Delsarte–Yudin bounds for 58 quaternionic lines on ℍP³ with the Coulomb repulsion 1/r

N = 58 lines in quaternionic 4-space act as classical particles. Unit vectors x and y have the distance r = √(1 − |⟨x,y⟩|²). The energy E sums 1/r over all 1653 pairs, and E₀ is its minimum.

Bounds are rounded outwards (lower ones down, upper ones up). Gaps come from the printed bounds, and shares of the gap are rounded so that they add up.

With t = |⟨x,y⟩|², a pair has f(t) = 1/(1 − t)^(1/2). The zonal polynomials of ℍP³ are P₁ = (4t − 1)/3, P₂ = (15t² − 9t + 1)/7, P₃ = (55t³ − 55t² + 15t − 1)/14, P₄ = (1001t⁴ − 1430t³ + 660t² − 110t + 5)/126, … By the addition theorem, each structure factor S_k = 1 + (1/29) Σ_pairs P_k(t) is a sum of squares. For h = Σ c_k P_k,
E = 1682 c₀ − 29 h(1) + Σ_pairs (f − h) + 29 Σ_(k≥1) c_k S_k,
so E₀ ≥ 1682 c₀ − 29 h(1) if h ≤ f and c₁, c₂, … ≥ 0.

Where should h touch f? The uniform moments are ⟨t^j⟩ = 1/4, 1/12, 1/30, … If S₁ to S_m vanished, a particle's 57 partners would have Σ t^j = 58⟨t^j⟩ − 1 = 27/2, 23/6, 14/15, … up to j = m. Rule m, the Gauss or Radau quadrature for these sums, puts w partners at each root t of a polynomial. As f's derivatives are nonnegative, its Hermite interpolant there is an h ≤ f. Each has c_k ≥ 0, and proves E₀ ≥ 29 Σ w f. The last column is the rule's own 1 + Σ w P_(m+1)(t), which no real configuration can make negative. All entries are calculated from the unrounded t and w.
m | polynomial | t (w) | f(t) | lower bound | S_(m+1)
1 | 38t − 9 | 9/38 (57) | 1.145 | 1892.1 | −1.4
2 | t(81t − 23) | 0 (9.46), 0.284 (47.54) | 1.000, 1.182 | 1903.600 | 0.61
At m = 3, 225t² − 9t − 13 has a root outside (0, 1). Rule 2 has S₄ = 1.7, S₅ = 0.62, S₆ = 1.1, S₇ = 0.96, S₈ = 1.0, and nothing negative up to k = 14, so by duality those degrees add nothing.

For an explicit h of degree 2, round the nodes to 0, 0.3, 0.3 (doubled where h is tangent). Calculated unrounded and shown to 5 decimals, f's divided differences are
order 0: 1, 1.19523, 1.19523
order 1: 0.65076, 0.85373
order 2: 0.67658
h = 1 + 0.65076t + 0.67658t(t − 0.3)
= 1 + 0.44779t + 0.67658t²
= 1.16833 + 0.6403 P₁ + 0.31574 P₂.
Here f − h = t(t − 0.3)² f⁽³⁾(ξ)/6 ≥ 0, h(1) = 2.1244 and E₀ ≥ 1903.5.

The best of 535 numerical descents has, numerically, 58 inequivalent sites, with t from 0.001 to 0.377. Its verified energy gives 1903.600 ≤ E₀ ≤ 1904.584. Random positions average 1941.99, so the correlation energy (the amount that the upper bound saves) is 37.41. Relative to the correlation energy, the gap is 33% at degree 1 and 2.6% at 2.

Of the remaining gap of 0.984, Σ (f − h) supplies 96.1% (all shares are uncertified, and from unrounded values). Here the trial's pairs are assigned to the relaxed optimum's nearest shell in t:
r | partners, relaxed | partners, trial | share of gap
0.846 | 47.5 | 45.45 | 55.4%
1.000 | 9.46 | 11.55 | 40.7%
The S_k supply 3.9%. Forbidding P_k at degree 2 adds the last column to the relative gap. A 0 means zero within the solvers' tolerance.
k | c_k | relaxed S_k | trial S_k | share of gap | loss
1 | 0.635 | 0 | 4.0×10⁻⁵ | 0.1% | 670%
2 | 0.304 | 0 | 0.0043 | 3.8% | 30%

No slack term can exceed the gap, so a ground state has every r ≥ 0.34 (by interval bounds on the last f − h; the trial's least is 0.789) and S₁ ≤ 0.984/(29c₁) ≤ 0.054.